Smearing bounds for an electron gas in two bands

Point charges Z fill space on a rigid background of charge density −3/(4πr_s³), with Coulomb forces, in Hartree units. We bound the ground-state energy per particle, ε, at r_s = 0.3, 2, 10 and 60.

Species | Fixed share | Z | Principal masses | Statistics
A | 0.9 | 1 | 1, 1, 5 | Fermi, twelve flavours
B | 0.1 | 1 | 8, 8, 160 | Fermi, two flavours

Bounds are rounded outwards (lower ones down, upper ones up), and each species' trial energy is rounded up. Gaps come from the printed numbers.

Following Lieb and Narnhofer, smear each charge over a radius R, with a share Q(y) of it within yR. By Newton's theorem that lowers the repulsion, and with the self-energies Z²α/R added the electrostatic energy is positive. Here α = (1 + ∫₀¹Q²/y² dy)/2. The background costs ZβR²/(2r_s³) more, with β = ∫₀¹y² dQ. The best R = r_s∛(Zα/β) bounds the potential energy by −cZ^(5/3)/r_s, where c = (3/2)∛(α²β).

(a) The density ∝ (1 + 5y)(1 − y²) has Q = (20/33)y³ + (25/11)y⁴ − (4/11)y⁵ − (50/33)y⁶, so Q²/y² = (400/1089)y⁴ + (1000/363)y⁵ + (1715/363)y⁶ − (3800/1089)y⁷ − (2452/363)y⁸ + (400/363)y⁹ + (2500/1089)y¹⁰. Then 2α = 1 + 80/1089 + 500/1089 + 245/363 − 475/1089 − 2452/3267 + 40/363 + 2500/11979 = 48145/35937, and β = 4/11 + 50/33 − 20/77 − 25/22 = 223/462. So ∛(α/β) = 1.115 and c ≤ 0.9009.

(b) The density ∝ y³(1 + 5y)(1 − y²) has Q = (84/101)y⁶ + (360/101)y⁷ − (63/101)y⁸ − (280/101)y⁹, so Q²/y² = (7056/10201)y¹⁰ + (60480/10201)y¹¹ + (119016/10201)y¹² − (92400/10201)y¹³ − (197631/10201)y¹⁴ + (35280/10201)y¹⁵ + (78400/10201)y¹⁶. Then 2α = 1 + 7056/112211 + 5040/10201 + 119016/132613 − 6600/10201 − 65877/51005 + 2205/10201 + 78400/173417 = 146818983/123993155, and β = 63/101 + 280/101 − 252/505 − 2520/1111 = 3493/5555. So ∛(α/β) = 0.9801 and c ≤ 0.9061.

(c) The density ∝ y²(1 + 4y²)(1 − y²)² has Q = (693/248)y⁵ + (495/124)y⁷ − (2695/248)y⁹ + (315/62)y¹¹, so Q²/y² = (480249/61504)y⁸ + (343035/15376)y¹⁰ − (1377585/30752)y¹² − (897435/15376)y¹⁴ + (9757825/61504)y¹⁶ − (848925/7688)y¹⁸ + (99225/3844)y²⁰. Then 2α = 1 + 53361/61504 + 31185/15376 − 1377585/399776 − 59829/15376 + 9757825/1045568 − 848925/146072 + 4725/3844 = 5281584/4035239, and β = 495/248 + 385/124 − 2205/248 + 3465/806 = 205/403. So ∛(α/β) = 1.088 and c ≤ 0.9026.

The uniform ball has α = β = 3/5 and c = 9/10, the best of these. Ideal Fermi seas, with the masses' geometric mean, bound the kinetic energy by (0.9 × 0.18242 + 0.1 × 0.010962)/r_s² = 0.16527/r_s². From above, fermions take the best of a Fermi sea, a polarized one and a polarized determinant of Gaussians on a bcc lattice. The species are either mixed but independent, or apart in neutral domains, and the table has each one's energy per particle.

r_s | 0.3 | 2 | 10 | 60
ε ≥, (a) | −1.167 | −0.4092 | −0.08844 | −0.01497
ε ≥, (b) | −1.184 | −0.4118 | −0.08896 | −0.01506
ε ≥, (c) | −1.173 | −0.4100 | −0.08861 | −0.01500
ε ≥, uniform balls | −1.164 | −0.4087 | −0.08835 | −0.01496
A mixed | 1.259 (sea) | −0.0696 (sea) | −0.04814 (crystal) | −0.01179 (crystal)
B mixed | −0.554 (polarized) | −0.1587 (crystal) | −0.03720 (crystal) | −0.00663 (crystal)
ε ≤, mixed | 1.078 | −0.0785 | −0.04704 | −0.01127
A apart | 1.379 (sea) | −0.0704 (sea) | −0.04912 (crystal) | −0.01216 (crystal)
B apart | −0.714 (polarized) | −0.2933 (crystal) | −0.07570 (crystal) | −0.01398 (crystal)
ε ≤, apart | 1.170 | −0.0926 | −0.05177 | −0.01234
best gap/(0.9/r_s) | 75% | 70% | 41% | 17%